Necessary and sufficient conditions for the well r e^(−r) + 4r e^(−4r) to bind

In the continuum in three dimensions, H = −∇² − g v(r) (ħ = 1, mass ½), with v(r) = r e^(−r) + 4r e^(−4r). For angular momenta ℓ = 0, 1, 2, 3, 4, 7 and 10, bound the coupling at which the first bound state appears.

Bounds and their coefficients are rounded outwards (lower bounds down, sufficient couplings up). The table of lower bounds and the errors come from the printed numbers.

With t = ln r and λ = ℓ + ½, a sector binds exactly when some w(t), which stands for √r times the radial function, has ∫(w′² + λ²w²) dt < g∫q w² dt, where q = r²v. Hölder's inequality and the sharp Sobolev inequality on the line then require g^p I(p) ≥ C(2λ)^(2p−1), with I(p) = ∫q^p dt and C = p^p Γ(p)²/((p − 1)^(p−1) Γ(2p)) (Glaser–Martin–Grosse–Thirring). p = 1 is Bargmann's condition.

I(1) = ∫ [r²e^(−r) + 4r²e^(−4r)] dr = 2 + 1/8 = 17/8 = 2.125, so g ≥ 16λ/17
I(5/4) = ∫ r^(3/2) (r e^(−r) + 4r e^(−4r))^(5/4) dr ≈ 2.01833, so g ≥ 1.4701λ^(6/5)
I(3/2) = ∫ r²(r e^(−r) + 4r e^(−4r))^(3/2) dr ≈ 1.96344, so g ≥ 1.6286λ^(4/3)
I(2) = ∫ [r⁵e^(−2r) + 8r⁵e^(−5r) + 16r⁵e^(−8r)] dr = 15/8 + 192/3125 + 15/2048 = 12440091/6400000 ≈ 1.94376, so g ≥ 1.6564λ^(3/2)
I(3) = ∫ [r⁸e^(−3r) + 12r⁸e^(−6r) + 48r⁸e^(−9r) + 64r⁸e^(−12r)] dr = 4480/2187 + 35/729 + 71680/14348907 + 35/69984 ≈ 2.10197, so g ≥ 1.5074λ^(5/3)
I(4) = ∫ [r¹¹e^(−4r) + 16r¹¹e^(−7r) + 96r¹¹e^(−10r) + 256r¹¹e^(−13r) + 256r¹¹e^(−16r)] dr ≈ 2.42968, so g ≥ 1.3743λ^(7/4)
I(6) = ∫ [r¹⁷e^(−6r) + 24r¹⁷e^(−9r) + 240r¹⁷e^(−12r) + 1280r¹⁷e^(−15r) + 3840r¹⁷e^(−18r) + 6144r¹⁷e^(−21r) + 4096r¹⁷e^(−24r)] dr ≈ 3.56267, so g ≥ 1.2072λ^(11/6)
p → ∞ is Hardy's bound. q peaks at r ≈ 3.00, where dq/dr = −r²(r − 3)e^(−r) − 4r²(4r − 3)e^(−4r) vanishes, and q ≤ 4063/3021 gives g ≥ 0.74353λ².

The resulting lower bounds on g are:
ℓ | p = 1 | 5/4 | 3/2 | 2 | 3 | 4 | 6 | ∞
0 | 0.470 | 0.639 | 0.6463 | 0.585 | 0.474 | 0.408 | 0.338 | 0.185
1 | 1.41 | 2.39 | 2.79 | 3.043 | 2.96 | 2.79 | 2.53 | 1.67
2 | 2.35 | 4.41 | 5.52 | 6.54 | 6.941 | 6.83 | 6.47 | 4.64
3 | 3.29 | 6.61 | 8.65 | 10.8 | 12.16 | 12.308 | 12.00 | 9.10
4 | 4.23 | 8.93 | 12.0 | 15.8 | 18.48 | 19.107 | 19.02 | 15.0
7 | 7.05 | 16.4 | 23.9 | 34.0 | 43.3 | 46.7 | 48.53 | 41.8
10 | 9.88 | 24.7 | 37.4 | 56.3 | 75.8 | 84.1 | 89.9 | 81.9

Martin's s-wave condition is g² ∫v dr ∫r²v dr ≥ 1. Here ∫v dr = 1 + 1/4 = 5/4 = 1.25 and ∫r²v dr = 6 + 3/32 = 195/32 = 6.09375, so g ≥ 0.362.

Any trial w gives a sufficient coupling, the left side's integral over the right's. Calogero's has a kink at r = R, and the Sobolev optimizers are smooth.
ℓ = 0: √min(r/R, R/r) with R = 2.7 gives 1/1.3414, or 0.746. √sech(ln(r/2.5)) gives (3π/8)/1.79184, or 0.6575.
ℓ = 1: min(r/R, R/r)^(3/2) with R = 2.9 gives 3/0.73125, or 4.11. sech(3 ln(r/2.7)/2) gives 4/1.29839, or 3.081.
ℓ = 2: min(r/R, R/r)^(5/2) with R = 2.9 gives 5/0.48971, or 10.22. sech²(5 ln(r/2.8)/4) gives 8/1.14798, or 6.9688.
ℓ = 3: min(r/R, R/r)^(7/2) with R = 2.9 gives 7/0.36434, or 19.3. sech³(7 ln(r/2.8)/6) gives (64/5)/1.03625, or 12.353.
ℓ = 4: min(r/R, R/r)^(9/2) with R = 3 gives 9/0.28894, or 31.2. sech³(3 ln(r/2.9)/2) gives (576/35)/0.855025, or 19.248.
ℓ = 7: min(r/R, R/r)^(15/2) with R = 3 gives 15/0.17704, or 84.8. sech⁵(3 ln(r/2.9)/2) gives (2560/77)/0.681399, or 48.80.
ℓ = 10: min(r/R, R/r)^(21/2) with R = 3 gives 21/0.12724, or 165.1. sech⁸(21 ln(r/2.9)/16) gives (688128/12155)/0.618040, or 91.601.

A validated node count gives the true thresholds, and relative errors are measured from the middle of its interval. The table has them for the better upper bound and for the best finite p above. Its last columns share out the latter's loss, unless that is negligible, between the two inequalities, in the true state (uncertified).
ℓ | between | upper bound's error | p | its error | Hölder's share | Sobolev's
0 | 0.65457 and 0.65458 | 0.45% | 3/2 | 1.3% | 77% | 23%
1 | 3.0695 and 3.0696 | 0.37% | 2 | 0.86% | 72% | 28%
2 | 6.96230 and 6.96231 | 0.093% | 3 | 0.31% | 77% | 23%
3 | 12.3368 and 12.3369 | 0.13% | 4 | 0.23% | 70% | 30%
4 | 19.1955 and 19.1956 | 0.27% | 4 | 0.46% | 62% | 38%
7 | 48.685 and 48.686 | 0.24% | 6 | 0.32% | 58% | 42%
10 | 91.5550 and 91.5551 | 0.050% | 6 | 1.8% | 54% | 46%